Raising a 2-RDM bound without knowing the answer: 8 electrons in 6 orbitals of hydrazoic acid with its N1–H bond stretched to 1.35 Å

Hydrazoic acid (HN₃, SMILES N=[N+]=[N-], with its heavy atoms numbered from the left), with its N1–H bond stretched from 1.00 to 1.35 Å. Bond lengths in Å: N1–N2 1.19. We keep 8 electrons in 6 localized RHF/cc-pVDZ orbitals, and freeze the other 14. Filled in the mean field: 1 = σ(N1–N2), 2 = σ(N1–H), 3 = sp(N1), 4 = π(N1–N2). Empty: 5 = σ*(N1–H), 6 = σ*(N1–N2).

H = Σ h_pq E_pq + ½ Σ (pq|rs)(E_pq E_rs − δ_qr E_ps), where E_pq = a_p†a_q + b_p†b_q, and a and b annihilate up and down electrons. Our bounds are for this finite model, defined by these rounded integrals, with h_pq = h_qp, (pq|rs) = (qp|rs) = (rs|pq) and all others zero. Repulsion integrals under 15 were replaced by their mean field. All energies are in millihartree.
h11 = −5162, h22 = −3920, h33 = −4306, h44 = −4088, h55 = −3232, h66 = −3757, h12 = −94, h13 = −234, h15 = 11, h16 = −417, h23 = −155, h25 = −797, h26 = −28, h35 = −110, h36 = −71, h56 = 4
(11|11) = 891, (11|22) = 454, (11|33) = 497, (11|44) = 590, (11|55) = 411, (11|66) = 802, (22|22) = 598, (22|33) = 475, (22|44) = 457, (22|55) = 571, (22|66) = 490, (33|33) = 731, (33|44) = 543, (33|55) = 456, (33|66) = 575, (44|44) = 567, (44|55) = 425, (44|66) = 602, (55|55) = 604, (55|66) = 455, (66|66) = 806
(12|12) = 25, (13|13) = 20, (14|14) = 66, (15|15) = 16, (16|16) = 178, (23|23) = 41, (24|24) = 25, (25|25) = 165, (26|26) = 24, (34|34) = 63, (35|35) = 33, (36|36) = 47, (45|45) = 16, (46|46) = 35, (56|56) = 24
(11|15) = −17, (11|16) = −32, (11|23) = −25, (11|25) = 137, (11|26) = 32, (11|36) = 69, (22|12) = 24, (22|15) = 24, (22|16) = 80, (22|23) = 57, (22|25) = 46, (22|35) = 40, (22|36) = −19, (33|12) = −15, (33|13) = 23, (33|15) = −21, (33|16) = 107, (33|25) = 144, (33|26) = −32, (33|36) = −28, (33|56) = −46, (44|13) = 20, (44|16) = 62, (44|25) = 129, (44|35) = 15, (44|36) = 23, (55|15) = 22, (55|16) = 83, (55|23) = 51, (55|35) = 37, (55|36) = −20, (66|16) = 24, (66|25) = 159, (66|26) = 18, (66|36) = 43
(12|15) = 17, (12|26) = 16, (12|56) = 17, (13|16) = 26, (13|36) = 15, (14|34) = 31, (14|46) = 18, (15|56) = 15, (16|25) = 47, (16|36) = −16, (23|35) = 33, (23|36) = −29, (24|34) = 16, (24|45) = 17, (26|56) = 22, (34|46) = 22, (35|36) = −26

We want a good lower bound on the energy E of the lowest singlet, and will compare with a trial state only at the end. The variational 2-RDM (two-electron reduced density matrix) lower bound, or bootstrap, is a semidefinite program. Its unknowns are the one- and two-body moments (expectation values), and it minimizes ⟨H⟩ under conditions that the true state meets. The moments that it finds, the minimizer, need not be those of any state. They can be taken real, and averaged over spin rotations and the changes of orbitals' signs that leave H unchanged. We start with the sum rules ⟨N⟩ = 8, ⟨E_pq N⟩ = 8⟨E_pq⟩ and ⟨S²⟩ = 0, and with ⟨O†O⟩ ≥ 0 for every O that removes two electrons (the P condition), adds two (Q) or moves one (G). At each step we try further conditions, going on to larger ones, up to a limit, if none gains much. We shortlist them by their results, and from that list keep the cheapest that gains at least nine tenths as much as the best.

For orbital 1, say, α1 = a1†a1, β1 = b1†b1, α1′ = 1 − α1, n1 = E11, m1 = 2 − n1, S1 is its spin, and s1 projects on single occupation. Numbers are computed in floating point unless they are called proved. Proved bounds are rounded outwards. Unproved energies and gains can be off by 1 in their last digit, as we round them so that they add up. Working uses the printed numbers, an expectation value given without working uses the unrounded moments, and a 0 may be a small number rounded.

Step 1. P, Q and G give −20624.478. We show a few of the moments, rounded, in units of 10⁻⁵.
moment | meaning | minimizer
n5 | electrons in σ*(N1–H) | 5399
m2 | holes in σ(N1–H) | 5018
n6 | electrons in σ*(N1–N2) | 988
m2n5 | holes in σ(N1–H) times electrons in σ*(N1–H) | 9871
m1n6 | holes in σ(N1–N2) times electrons in σ*(N1–N2) | 1514
n5n6 | electrons in σ*(N1–H) times electrons in σ*(N1–N2) | 852
S2·S5 | spin correlation of σ(N1–H) and σ*(N1–H) | −113
S1·S6 | spin correlation of σ(N1–N2) and σ*(N1–N2) | −62
S3·S5 | spin correlation of sp(N1) and σ*(N1–H) | −51
E52² | a pair from σ(N1–H) to σ*(N1–H) | −30403
E61² | a pair from σ(N1–N2) to σ*(N1–N2) | −11156
E61E52 | electrons from σ(N1–N2) to σ*(N1–N2) and from σ(N1–H) to σ*(N1–H) | −6709

Erdahl's T1 condition is ⟨O†O + OO†⟩ ≥ 0 for any sum O of products of three annihilators. The three-body terms cancel. T2 is like T1, but for products of a creator followed by two annihilators. The negative eigenvalues of the whole T1 matrix, over spin orbitals, add up to −1214 in those units, with most weight on products of the orbitals 156 (11%), 255 (10%), 166 (8%) and 366 (8%). Those of T2 add up to −9789, led by 5†16 (7%), 5†26 (4%), 6†56 (4%) and 6†25 (4%).

To find the numbered tests, we scan thousands of simple inequalities at the minimizer, and pick a few that it breaks, favouring short ones with a large estimated gain.

(1) The spin of σ*(N1–H) can couple to π(N1–N2) only while that holds one electron, and S4·S5 is −¾ in a singlet and ¼ in a triplet. So S4·S5 ≥ −¾ s4.
⟨¾ s4 + S4·S5⟩ = ¾(4) + (−17) = −14, which is impossible.

(2) This tests the amplitude for moving a pair from σ*(N1–H) to σ*(N1–N2) with the T2 operators u = b5†a1a6, v = b5†a3a6 and w = b6†a1a5, writing (u,v) for ⟨u†v + vu†⟩.
(u,u) = ⟨α1β5′α6 + α1′β5α6′⟩ = ⟨½ n6 + ¼ m1n5 − ¼ m1n6 − ¼ n5n6 + ⅓ S1·S5 + ⅓ S1·S6 + ⅓ S5·S6⟩ = ½(988) + ¼(641) − ¼(1514) − ¼(852) + ⅓(−28) + ⅓(−62) + ⅓(−35) ≈ 21.1
(v,v) = ⟨α3β5′α6 + α3′β5α6′⟩ = ⟨½ n6 + ¼ m3n5 − ¼ m3n6 − ¼ n5n6 + ⅓ S3·S5 + ⅓ S3·S6 + ⅓ S5·S6⟩ = ½(988) + ¼(647) − ¼(526) − ¼(852) + ⅓(−51) + ⅓(−3) + ⅓(−35) ≈ 282
(w,w) = ⟨α1α5β6′ + α1′α5′β6⟩ = ⟨½ n5 − ¼ m1n5 + ¼ m1n6 − ¼ n5n6 + ⅓ S1·S5 + ⅓ S1·S6 + ⅓ S5·S6⟩ = ½(5399) − ¼(641) + ¼(1514) − ¼(852) + ⅓(−28) + ⅓(−62) + ⅓(−35) ≈ 2663
(u,v) = ⟨−a3†a1β5 + a3†a1α6⟩ = ⟨−⅓ E31n5 + ⅙ E31n6 − ⅙ E51E35 − ⅙ E61E36⟩ = −⅓(68) + ⅙(406) − ⅙(−64) − ⅙(−190) ≈ 87
(u,w) = ⟨−a6†b6†b5a5⟩ = ⟨−½ E65²⟩ = −½(858) = −429
(v,w) = 0
For O = 8u − 2v + w, (O,O) = 64(21.1) + 4(282) + 2663 − 32(87) + 16(−429) − 4(0) ≈ −4507, which is impossible.

T2′ extends T2 by letting each of its two squares add its own single annihilators, on any of the same orbitals, to O. Braces limit O to some orbitals. Three sets in braces give the orbitals for each of O's three factors. Doublet or quartet limits O to that spin. We can ask that a few orbitals have a positive reduced density matrix, with only the electron numbers and spins that the other orbitals can complete. Its higher moments are new unknowns, shared with any other condition on those orbitals. The Brillouin conditions are ⟨[H, E_pq]⟩ = 0, which holds in any eigenstate.
A condition's cost is its number of Lagrange multipliers: one for an equation or inequality, and r(r + 1)/2 for each spin block with r rows, which makes 2034 for P, Q and G. Its least eigenvalue is that of its matrix at the current minimizer, in the moments' units, with a row for each distinct product of operators. Its gain is the rise in the bound when we add it and solve again. A density matrix has a row for each allowed state. Higher moments are chosen to make the least eigenvalue as large as possible, even where kept conditions share them.
To search for good orbitals for a type of condition, we estimate the gains of many choices, solve with up to three of the most promising, and list the best. Other candidates may just take the orbitals of a numbered test. In all we solve with 16 conditions, and list 9.
condition | cost | least eigenvalue | gain
(2) alone | 1 | – | 0.082
Brillouin conditions | 15 | – | 0.000
density matrix of {4,5} | 15 | −2.4 | 0.021
quartet T2 on {1,5,6} | 45 | −74 | 0.095
T2′ on {4,5} | 81 | −9.8 | 0.021
T2 on {5,6}†{1,3}{5,6} | 172 | −77 | 0.126
density matrices of {1,5,6} and {2,5,6} | 182 | −14 | 0.435
T1 on {1,2,5,6} | 220 | −81 | 0.090
T2′ on {2,5,6}†{1}{5,6} | 231 | −52 | 0.080
Nothing comes from the Brillouin conditions, since P, Q and G are the same in any orbitals, so that no rotation of the minimizer can lower its energy. We keep the density matrices of {1,5,6} and {2,5,6}, and the bound rises to −20624.043.

Step 2. From here on we mostly pick moments that have changed a lot, or that a test below depends on.
moment | meaning | last minimizer | minimizer
m1n5 | holes in σ(N1–N2) times electrons in σ*(N1–H) | 641 | 328
n5n6 | electrons in σ*(N1–H) times electrons in σ*(N1–N2) | 852 | 439
S1·S4 | spin correlation of σ(N1–N2) and π(N1–N2) | 5 | 6
S2·S4 | spin correlation of σ(N1–H) and π(N1–N2) | 5 | 3
E32 | an electron from σ(N1–H) to sp(N1) | 599 | 650

The negative eigenvalues of T1 add up to −481, led by 156 (16%), 256 (14%), 166 (10%) and 255 (8%). Those of T2 add up to −4109, led by 5†16 (4%), 6†56 (4%), 2†16 (4%) and 1†15 (4%).

(3) W = S4·S5 − 2 S1·S4 vanishes unless π(N1–N2) has an unpaired electron. If only orbital 5 has one too, W ≥ −¾, and if only 1 has, W ≥ −½. If both have, W is −¼ in the quartet and ¼ ± ½√7 in the doublets. So, rounding down, W ≥ −(9/8) s4.
⟨(9/8) s4 + S4·S5 − 2 S1·S4⟩ = (9/8)(3) + (−15) − 2(6) ≈ −23.6, which is impossible.

(4) The spin of σ(N1–N2) can couple to π(N1–N2) only while that holds one electron. So S1·S4 ≤ ¼ s4.
⟨¼ s4 − S1·S4⟩ = ¼(3) − 6 = −5.25, which is impossible.

(5) The spin of π(N1–N2) can't pair fully with σ(N1–H) and σ*(N1–H) at once. They have spin j ≤ 1, and its product with a spin ½ is at least −(j + 1)/2. So S4·(S2 + S5) ≥ −s4.
⟨s4 + S2·S4 + S4·S5⟩ = 3 + 3 + (−15) = −9, which is impossible.

We solve with 35 conditions, and list 12. From a long list like this one we also drop some at random, but never the best of all.
condition | cost | least eigenvalue | gain
(3) alone | 1 | – | 0.022
(5) alone | 1 | – | 0.017
density matrix of {1,4} | 15 | −2.4 | 0.007
(4) for every choice of orbitals | 30 | – | 0.021
(5) for every choice of orbitals | 60 | – | 0.024
(3) for every choice of orbitals | 120 | – | 0.024
T2 on {5,6}†{1,3}{5,6} | 172 | −7.0 | 0.011
density matrices of {1,4,5}, {2,4,5} and {4,5,6} | 273 | −2.8 | 0.057
T1 on {1,2,3,5,6} | 875 | −65 | 0.155
density matrices of {1,2,3,6} and {1,2,5,6} | 1014 | −3.9 | 0.478
all of T1 | 2695 | −67 | 0.232
T2′ on {1,2,5,6} | 2928 | −77 | 0.156
The last addition has cut the gain of T2 on {5,6}†{1,3}{5,6} from 0.126 to 0.011. We keep the density matrices of {1,2,3,6} and {1,2,5,6}, and the bound rises to −20623.565.

Step 3.
moment | meaning | last minimizer | minimizer
m4 | holes in π(N1–N2) | 113 | 97
m1m3 | holes in σ(N1–N2) times holes in sp(N1) | 116 | 33
n5n6 | electrons in σ*(N1–H) times electrons in σ*(N1–N2) | 439 | 283
S4·S6 | spin correlation of π(N1–N2) and σ*(N1–N2) | 2 | 0
E21 | an electron from σ(N1–N2) to σ(N1–H) | 241 | 258

The negative eigenvalues of T1 add up to −81, led by 156 (27%), 256 (13%), 456 (13%) and 466 (10%). Those of T2 add up to −949, led by 6†56 (5%), 1†45 (5%), 3†46 (4%) and 6†36 (4%).

(6) W = 3 S4·S5 + 2 S4·S6 vanishes unless π(N1–N2) has an unpaired electron. If only orbital 5 has one too, W ≥ −9/4, and if only 6 has, W ≥ −3/2. If both have, W is 5/4 in the quartet and −5/4 ± ½√7 in the doublets. So, rounding down, W ≥ −(21/8) s4.
⟨(21/8) s4 + 3 S4·S5 + 2 S4·S6⟩ = (21/8)(4) + 3(−13) + 2(0) = −28.5, which is impossible.

We solve with 14 conditions, and list 10.
condition | cost | least eigenvalue | gain
(6) alone | 1 | – | 0.026
Brillouin conditions | 15 | – | 0.002
density matrix of {4,5,6} | 91 | −1.9 | 0.066
quartet T2 on {1,3,4,5} | 300 | −6.8 | 0.026
all of T1 | 2695 | −15 | 0.037
T2′ on {1,3,4,5} | 2928 | −9.8 | 0.031
quartet T2 | 4095 | −19 | 0.113
T2′ on {1,2,3,4,6}†{1,4,5}{1,3,5,6} | 7363 | −18 | 0.063
T2′ on {1,3,4,5,6} | 10455 | −18 | 0.068
T2′ on {1,2,3,5,6}†{1,4,5,6}{1,2,3,4,5} | 16513 | −25 | 0.106
We keep quartet T2, and the bound rises to −20623.452.

Step 4. The unit is now 10⁻⁴.
moment | meaning | last minimizer | minimizer
m4n5 | holes in π(N1–N2) times electrons in σ*(N1–H) | 12 | 7
n5n6 | electrons in σ*(N1–H) times electrons in σ*(N1–N2) | 28 | 22
S5·S6 | spin correlation of σ*(N1–H) and σ*(N1–N2) | −3 | −5
E41² | a pair from σ(N1–N2) to π(N1–N2) | 21 | 20
E21E65 | electrons from σ(N1–N2) to σ(N1–H) and from σ*(N1–H) to σ*(N1–N2) | −68 | −70

The whole T1 matrix has hardly any negative part. The negative eigenvalues of T2 add up to −4, led by 4†44 (8%), 1†46 (7%), 6†66 (6%) and 2†25 (6%).

We solve with 5 conditions, and list 4.
condition | cost | least eigenvalue | gain
density matrices of {1,2,4}, {1,3,4}, {1,3,5} and {1,4,5} | 364 | 0 | 0.001
all of T1 | 2695 | −0.17 | 0.010
T2′ on {1,2,3,5,6}†{3,5,6}{1,2,3,5,6} | 7705 | −0.36 | 0.010
T2′ on {1,2,3,5,6}†{1,4,5,6}{1,2,3,4,5} | 16513 | −0.14 | 0.006
We keep all of T1, and the bound rises to −20623.442.

We stop here, as the conditions' gains have become small next to their total so far.

How much is still missing? The bound has risen by 1.036, while the sum of T2's negative eigenvalues, in units of 10⁻⁴, has gone from −979 to −4. But that sum can't see what T2 itself misses, so a small one doesn't mean a small gap. To know, we need an upper bound.
A configuration lists the number of electrons in each orbital. The upper bound comes from a trial state, here the lowest singlet eigenvector, at −20623.421. Its main configurations, with their weights rounded down, are 222200 96.8%, 202220 2.3%, 022202 0.29%, 112211 0.09%, 211220 0.05%, 212210 0.05%. So the gap was 1.057 and is now 0.021, with 98% of it closed.

These four additions cost 7986. Leaving out each addition in turn would lose 0.000, 0.065, 0.086 and 0.010. So the density matrices of {1,5,6} and {2,5,6} could now be dropped. For comparison, P, Q and G would leave 0.540 with all of T1 at a cost of 2695, or 0.005 with all of T2′ at a cost of 30201.

For the conditions that we kept, the Lagrange multipliers write H as a constant plus terms with nonnegative expectation values (a sum-of-squares certificate, too long to print). Rounding them and the trial state, checking in exact arithmetic and rounding the result outwards proves −20623.443 ≤ E ≤ −20623.420.
Evaluating the certificate in the trial state shows where the remaining gap is, rounded so as to add up: 0.004 in Q, 0.005 in G, 0.004 in the density matrices of {1,2,3,6} and {1,2,5,6}, 0.006 in quartet T2 and 0.002 in all of T1. The other conditions have under 0.001 each.